Weighted cluster bounds for the Kondo lattice model on the kagome lattice at n = 1

Spin-½ electrons move on an infinite two-dimensional lattice with sites A, B and C in each cell. Each site i also has a localized spin ½, labelled i′. Each cell's bonds, with the far end's cell offset in brackets, are A–B, A–C, B–C, B–A(1,0), C–A(0,1), B–C(1,−1). Each site has four bonds.

  H = −Σ_bonds t T_ij + Σ_sites J_K S_i·S_i′,

with T_ij = Σ_σ (c†_iσ c_jσ + h.c.), n_i = n_i↑ + n_i↓ and S_i the spin at i. Here t = 1 and J_K = −8. There is n = 1 electron per site, and e is the ground-state energy per site. How well do clusters of 2 to 5 sites, and stars, bound e from below?

Bounds are rounded outwards (lower ones down, upper ones up), and levels are rounded down unless marked “about”. Unless stated otherwise, gaps and percentages come from the printed numbers.

Single bonds. Sharing each site's terms equally among its bonds writes H as a sum of two-site operators h.
  6 per cell: h = −T_12 − 2(S_1·S_1′ + S_2·S_2′). With N = 0 to 4 electrons the lowest levels are 0, −1.5, 0.5 − 0.5√33 ≥ −2.3723, −1.5 and 0.
A bond holds N = 2 on average, and that level lies on the levels' lower convex hull, so e ≥ 2 × [−2.3723] = −4.7446.

Stars. Give each site its own terms and half of each of its bonds. Its neighbours then enter through a single orbital 2, with hopping ½√(Σt²).
  Σt² = 4 × 1², so h = −T_12 − 8 S_1·S_1′, with lowest levels 0, −1 − √2 ≥ −2.4143, −3.0283, −1 − √2 ≥ −2.4143 and 0 for N = 0 to 4.
So e ≥ 3 × (−3.0283)/3 = −3.0283.

Upper bounds come from trial states. Uncorrelated sites, filled at random so as to minimize just the on-site terms, have energy −2. A Fermi sea among frozen local spins (hardly any net spin) gives e ≤ −2.6251. Separate strips holding 5/6 of the bonds, in matrix-product states of bond dimension 120, give e ≤ −2.6015. A gap is the distance from a lower bound to −2.6251, relative to the energy −2 + 2.6251 = 0.6251 gained over the uncorrelated sites.

Anderson's clusters. Averaging a ground state over the lattice's symmetries keeps its energy and gives equivalent terms equal means. All sites are equivalent. So if a cluster operator h has the same total coefficient, for each type of term, as one cell of H − μ Σ n_i, then 3e − 3μ = ⟨h⟩, which is at least the lowest level λ of h over all sectors of particle number and Sᶻ. Each bound has its own best μ, and a cluster's means refer to a mixture of the lowest states of h with the right density. The table gives the lower bound on e when each total is shared equally, and when the shares are optimized. Sites are named by position, so B10 is site B of cell (1,0).
row | sites | shape | bonds | largest sector | equal weights | optimized | gap | seconds
(a) | A00 B00 C00 | triangle | 3 | 56 | −3.1814 | −3.1814 | 89% | <0.1
(b) | A00 B00 C00 A01 | triangle, one dangling site | 4 | 346 | −3.3434 | −3.0892 | 74% | 0.3
(c) | A01 B01 C01 C10 A11 | two triangles | 6 | 2252 | −3.0485 | −2.9718 | 55% | 2
With equal weights (b) loses to some smaller cluster.

Number the sites as listed, from 1. Row (b) has bonds 12 13 23 34. Its optimized weights, at μ = 0.98, round to
  h = −1.43 T_12 − 3.88(T_13 + T_23)/2 − 0.69 T_34 − 10.38(S_1·S_1′ + S_2·S_2′)/2 − 13.43 S_3·S_3′ − 0.19 S_4·S_4′ − 2.16(n_1 + n_2)/2 − 0.9 n_3 + 0.12 n_4.
With 0, 1, 2, … electrons the lowest levels are about 0.00, −6.82, −11.29, −12.162, −12.208, −12.179, −11.55, −9.90, −5.88. The proved minimum gives e ≥ [−12.2076 + 0.98 × 3]/3 = −3.0892.

Row (c) has bonds 12 13 23 24 25 45. In its certificate, at μ = 0.62, h is the sum over rows of the coefficient times the average of the operators.
operators | equal share | mean at equal shares (uncertified) | optimized coefficient, rounded
T_ij, total −6:
  T_12, T_23, T_24, T_25 | 2/3 | 0.83 | −5.02
  T_13, T_45 | 1/3 | 0.85 | −0.98
S_i·S_i′, total −24:
  S_1·S_1′, S_3·S_3′, S_4·S_4′, S_5·S_5′ | 4/5 | 0.18 | −9.11
  S_2·S_2′ | 1/5 | 0.14 | −14.89
n_i, total −1.86:
  n_1, n_3, n_4, n_5 | 4/5 | 1.03 | −1.15
  n_2 | 1/5 | 0.86 | −0.71
The levels are about 0.00, −5.84, −8.50, −9.81, −10.61, −10.775, −10.744, −10.06, −9.33, −8.10, −3.72. The proved minimum gives e ≥ [−10.7754 + 0.62 × 3]/3 = −2.9718. Equal weights let ⟨n_1⟩ exceed ⟨n_2⟩ by 0.17, and the optimum brings both to about 1.00.

Reweighting (c) gains 0.0767, or 18% of its gap at equal weights. By the unrounded bounds of separate runs, reweighting only S_i·S_i′ gives 16% of that gain, only n_i gives 5% and only T_ij gives under 1%. Reweighting all but S_i·S_i′ gives 17%, all but n_i gives 97% and all but T_ij gives 18%.

The gap 0.3467 of (c) splits among the terms of H by the difference of their uncertified means:
term | coefficient per site | mean in the bound | in the best trial state | part of the gap
T_ij | −2 | 0.8041 | 0.5408 | 0.527
S_i·S_i′ | −8 | 0.1704 | 0.1929 | −0.180

Result: −2.9718 ≤ e ≤ −2.6251, a gap of 55%. The lower bound comes from row (c), as worked above.